Is there a complete gap above band 6 of a rectangular lattice with plane group p2gg?

An atom in the infinite continuum has H = −∇² + V with

V = −4 cos x cos y − 3 sin x sin 2y.

The coordinates are the phases bᵢ·r of the cell's reciprocal basis, so ∇² = ∂x² + 0.5∂y², with energies in units of ħ²b₁²/2m. Reciprocal vectors G = (h, j) have integer entries, and |G|² = h² + 0.5j². Bound Δ = min E₇(k) − max E₆(k), over the whole Brillouin zone of the primitive cell.

Bounds are rounded outwards (lower ones down, upper ones up), and squared distances are rounded up. Percentages and bounds on Δ come from the printed numbers, unless marked “before rounding” or “by slope”.

Term by term V ≥ −(4×1 + 3×1) = −7, and subdividing the cell proves V ≥ v = −4.34. Treated as separate oscillators (uncertified), the wells give no gap above band 6, to the digits shown.

well at (in units of π) | per primitive cell | V | curvatures κ | quanta √(2κ) | lowest level
(0.21, 0.18) | 4 | −4.33 | 2.09, 6.91 | 2.04, 3.72 | −1.45

Symmetry and time reversal leave 1/4 of the zone, a quadrilateral with corners Γ = (0, 0), Y = (0, 1/2), X = (1/2, 0) and S = (1/2, 1/2), where |k|² ≤ 3/8. Plane waves up to a cutoff give upper bounds. On the rest H(k) ≥ d(G) = (|G| − |k|max)² − 4.34. If every d exceeds 1, subtracting Σ V|G⟩⟨G|V/(d − 1) over them (Schur) gives a lower matrix, whose levels below 1 are lower bounds at every k. Where a coarse search puts the edges, the two matrices give:

G² up to | waves | least d | E₆ at Γ | E₇ at Γ
2 | 11 | (√3 − 0.612)² − 4.34 ≈ −3.1 | ≤ 1.355, no lower bound | ≤ 1.383, no lower bound
5.5 | 27 | (√6 − 0.612)² − 4.34 ≈ −1.0 | ≤ 0.568, no lower bound | ≤ 1.227, no lower bound
11 | 51 | (√12 − 0.612)² − 4.34 ≈ 3.8 | [0.359, 0.418] | [0.681, 0.741]
22 | 101 | (√24 − 0.612)² − 4.34 ≈ 14.0 | [0.39927, 0.39952] | [0.72119, 0.72151]
40.5 | 183 | (√41 − 0.612)² − 4.34 ≈ 29.2 | [0.399375, 0.399376] | [0.721326, 0.721327]

With 183 waves, the symmetry points and corners show that Δ ≤ 0.722 − 0.399 = 0.323:

k | levels for V = 0 | lower bands, roughly | E₆ | E₇
Γ | 0, 1/2 (×2), 1 (×2), 3/2 (×4) | −2.10, −2.06, −1.17, −1.06, 0.34 | [0.399, 0.400] | [0.721, 0.722]
Y | 1/8 (×2), 9/8 (×6) | −2.08, −2.08, −1.12, −1.12, 0.34 | [0.340, 0.341] | [0.930, 0.931]
X | 1/4 (×2), 3/4 (×4), 9/4 (×6) | −2.08, −2.08, −1.12, −1.12, 0.33 | [0.328, 0.329] | [0.945, 0.946]
S | 3/8 (×4), 11/8 (×4) | −2.08, −2.08, −1.12, −1.12, 0.37 | [0.369, 0.370] | [0.796, 0.797]

In between, use that H(k) − |k|² is affine in k. Cut the domain into six cells and freeze the six lowest states of each centre. Their top Ritz value is at least E₆ and convex in k, so the corners prove E₆ ≤ 0.488:

corners | top Ritz value there
Γ, Y, (1/4, 1/4) | 0.488, 0.440, 0.444
Γ, (1/4, 0), (1/4, 1/4) | 0.483, 0.397, 0.405
(1/4, 0), X, (1/4, 1/4) | 0.387, 0.397, 0.441
(1/4, 1/4), Y, (1/4, 1/2) | 0.444, 0.414, 0.379
(1/4, 1/4), (1/4, 1/2), S | 0.406, 0.391, 0.457
(1/4, 1/4), X, S | 0.435, 0.424, 0.476

For E₇, cut the domain afresh, and in each cell add to the lower matrix a large multiple of the projector on the centre's six lowest states. That has rank six, so the least eigenvalue μ is still at most E₇. For any point c, μ − |k − c|² is concave in k, so its least value at the corners bounds the whole cell. With rounded entries this gives E₇ ≥ 0.665:

corners | μ there | c | squared distance to c | least difference
Γ, (0, 1/4), (1/4, 1/4) | 0.685, 0.772, 0.757 | (0.03, 0.03) | 0.002, 0.026, 0.073 | 0.683
Γ, (1/4, 0), (1/4, 1/4) | 0.665, 0.777, 0.776 | Γ | 0, 0.063, 0.094 | 0.665
(0, 1/4), Y, (1/4, 1/4) | 0.781, 0.910, 0.715 | (1/4, 1/4) | 0.063, 0.094, 0 | 0.715
(1/4, 0), X, (1/4, 1/4) | 0.786, 0.914, 0.730 | (1/4, 1/4) | 0.032, 0.094, 0 | 0.730
(1/4, 1/4), Y, S | 0.759, 0.859, 0.686 | (0.42, 0.5) | 0.061, 0.177, 0.007 | 0.679
(1/4, 1/4), X, S | 0.742, 0.907, 0.710 | (0.42, 0.42) | 0.044, 0.095, 0.010 | 0.698

Conversely, E₆ ≥ 0.3993750 at Γ and E₇ ≤ 0.7213268 there too, so Δ ≤ 0.3219518. The slack is the distance to that, as a share of its size. Now bisect the worst cell repeatedly, each half keeping its parent's bound if that is better. Here the corner values and distances aren't rounded. For comparison, the last column uses only that √(E + 4.34) has slope at most 1 in k, with at least as many cells.

cells | max E₆ ≤ | min E₇ ≥ | Δ ≥ | slack | time | Δ ≥, by slope
2 + 2 | 0.661 | 0.503 | −0.158 | 149% | 48 ms | −2.698
6 + 6 | 0.488 | 0.665 | 0.177 | 45% | 0.2 s | −1.323
24 + 24 | 0.412 | 0.720 | 0.308 | 4.3% | 0.8 s | −0.512
100 + 100 | 0.3993767 | 0.7213262 | 0.3219495 | 0.00071% | 3.4 s | −0.054

So 0.3219495 ≤ Δ ≤ 0.3219518, and the gap is complete. Before rounding, the cutoff's uncertainty in the two levels behind the upper bound makes up 57% of this interval. Discarding the cells whose bounds rule them out puts the maximum within 0.0048 of Γ and the minimum within 0.0012 of Γ, up to symmetry.

The same proof at other depths gives:

V scaled by | max E₆ | min E₇ | Δ
0.25 | [1.345, 1.347] | [1.273, 1.275] | [−0.074, −0.070]
0.5 | [1.138, 1.140] | [1.173, 1.174] | [0.033, 0.036]
0.75 | [0.838, 0.839] | [0.977, 0.978] | [0.138, 0.140]
1 | [0.3993750, 0.3993767] | [0.7213262, 0.7213268] | [0.3219495, 0.3219518]

The gap opens between 0.25 and 0.5 times this depth.